One proton and two neutrons in the 0f7/2 shell with pairing and a quadrupole force: bounds on the lowest T = 1/2 level

One proton and two neutrons occupy one j = 7/2 orbit, a finite basis of 16 states, as in the simplest model of ⁴³Sc on a ⁴⁰Ca core. In MeV,
H = −2 n₀ − 0.81 n₁ − 0.47 n₂ − 0.05 n₃ + 0.33 n₄ + 0.52 n₅ + 0.33 n₆ − 0.47 n₇,
where n_J counts the pairs of angular momentum J = 0, …, 7 (isospin 1 for even J, 0 for odd). The pair energies are those of a quadrupole–quadrupole attraction, rounded, with a further 1 MeV of attraction for J = 0. Bound E, the lowest of the 16 levels with isospin T = 1/2 and any total spin I.

Bounds are rounded outwards (lower ones down, upper ones up), and the certificate's collected terms down. Gaps and percentages come from the printed numbers.

⟨H⟩ depends only on the mean n_J ≥ 0, so minimizing it under any conditions that every state obeys bounds E from below. There are 3·2/2 = 3 pairs, so E ≥ 3·(−2) = −6. Written as a sum over pairs, T² fixes Y = n₀ + n₂ + n₄ + n₆ at T(T + 1)/2 + 3·3·1/8 = 3/2. These sum rules give −4.22, at n₀ = 3/2 and n₁ = 3/2.

The square of the rank-k multipole operator (k = 1, …, 7) can't be negative. Recoupled into pairs, it is G_k = 3 + 2 Σ R_k(J) n_J ≥ 0, with R_k(J) = −8(−1)^J{7/2 7/2 J; 7/2 7/2 k} (a 6j symbol). The isovector one (k ≥ 1) is G′_k = 9 + 2 (Σ_(J even) − 3 Σ_(J odd)) R_k(J) n_J ≥ 0. The SO(5) quasi-spin Casimir gives n₀ = [(3 − v)(19 − v)/4 + t(t + 1) − 3/4]/8 at seniority v and reduced isospin t. State counting allows (v, t) = (1, 1/2) and (3, 1/2), with n₀ = 9/8 and 0, so n₀ ≤ 9/8.

Of these 15 inequalities the minimum violates five. Each step imposes the violated one that raises the bound most. Only the closest runners-up are named.
1. Imposing n₀ ≤ 9/8 gives E ≥ −3.65, at n₀ = 9/8, n₁ = 3/2 and n₂ = 3/8. In its place, G₃ (which was −1.9) would give −3.84, G₁ (which was −2.8) would give −3.94 and G′₇ (which was −1.0) would give −4.15.
2. G₁ = 3 − (126 n₀ + 118 n₁ + 102 n₂ + 78 n₃ + 46 n₄ + 6 n₅ − 42 n₆ − 98 n₇)/63 is −8/3 there. Imposing G₁ ≥ 0 gives E ≥ −3.38, at n₀ = 9/8, n₁ = 13/18, n₂ = 3/8 and n₇ = 7/9. In its place, G₃ (which was −1.1) would give −3.41 and G′₇ (which was −0.60) would give −3.60.
Now all 15 hold. For a certificate, subtract the conditions with rounded multipliers, collect terms, and give all 3 pairs the lowest coefficient:
H ≥ H − 1.49 (9/8 − n₀) − 0.0992 G₁ − 0.315 (Y − 3/2)
≥ −1.502 − 0.627 n₀ − 0.625 n₁ − 0.625 n₂ + 0.072 n₃ + 0.087 n₄ + 0.529 n₅ − 0.052 n₆ − 0.625 n₇
≥ −1.502 − 3·0.627 ≥ −3.39. The unrounded certificate, which isn't printed, proves the stronger −3.38.
Leaving out one group at a time, the linear program falls to −3.84 without seniority and to −3.60 without the odd-rank G_k, and can spare the G′_k or the even-rank G_k.

Trial states in this sector bound E from above. The one of seniority 1, with n_J ≈ 1.13, 0.13, 0.07, 0.29, 0.13, 0.46, 0.18, 0.63, gives E ≤ −2.35. The best T = 1/2 vector in 22 determinants (5 ms), with n_J ≈ 0.96, 0.31, 0.45, 0.17, 0.06, 0.09, 0.04, 0.93, gives E ≤ −2.74. The best vector's excess of 0.65 MeV over −3.39 comes from the certificate's terms (multiplier times value in the unrounded state), led by 1.49·0.170 for (9/8 − n₀) (39%), 0.699·0.169 for n₃ (18%), 1.156·0.0867 for n₅ (15%), 0.0992·1.00 for G₁ (15%) and 0.714·0.0624 for n₄ (7%). The other 6% is rounding and smaller terms.

For O of the form a†a†a† (T1) or a†a†a (T2), the three-body terms of O†O + OO† ≥ 0 cancel, which leaves 37 matrix conditions on the n_J, of size ≤ 8. Step 2 violates three, above all T2 at rank 1/2 and isospin 1/2. That one implies −57 n₀ − 52 n₁ + 44 n₂ + 181 n₃ + 165 n₄ + 30 n₅ − 29 n₆ + 89 n₇ ≥ 0, where step 2 has −16, and this cut alone gives −3.34. With all 37, a minimum (uncertified) has n_J ≈ 1.13, 0.59, 0.38, 0.00, 0.00, 0.00, 0.00, 0.91.
conditions | E ≥ | gap | time
sum rules | −4.22 | 54% | <1 ms
linear program | −3.38 | 24% | <1 ms
+ T1 | −3.38 | 24% | 20 ms
+ T2 | −3.34 | 22% | 40 ms
Gaps to the upper bound are shares of the 2.72 MeV of binding below −0.02, the mean energy of all T = 1/2 states. So −3.34 ≤ E ≤ −2.74 MeV, with the lower bound from the T2 row, whose own certificate isn't printed.

Adding ⟨H⟩ ≤ −2.74 and extremizing each n_J encloses its mean in the true lowest state.
J | linear program | + T1, T2
0 | 0.69 to 1.13 | 0.69 to 1.13
1 | 0.00 to 1.02 | 0.00 to 0.90
2 | 0.00 to 0.81 | 0.00 to 0.81
3 | 0.00 to 0.90 | 0.00 to 0.90
4 | 0.00 to 0.55 | 0.00 to 0.44
5 | 0.00 to 0.56 | 0.00 to 0.53
6 | 0.00 to 0.52 | 0.00 to 0.44
7 | 0.37 to 1.50 | 0.39 to 1.33
An average state of this isospin has n₀ = 3/56, so the lowest one has at least 12.8 times as many J = 0 pairs.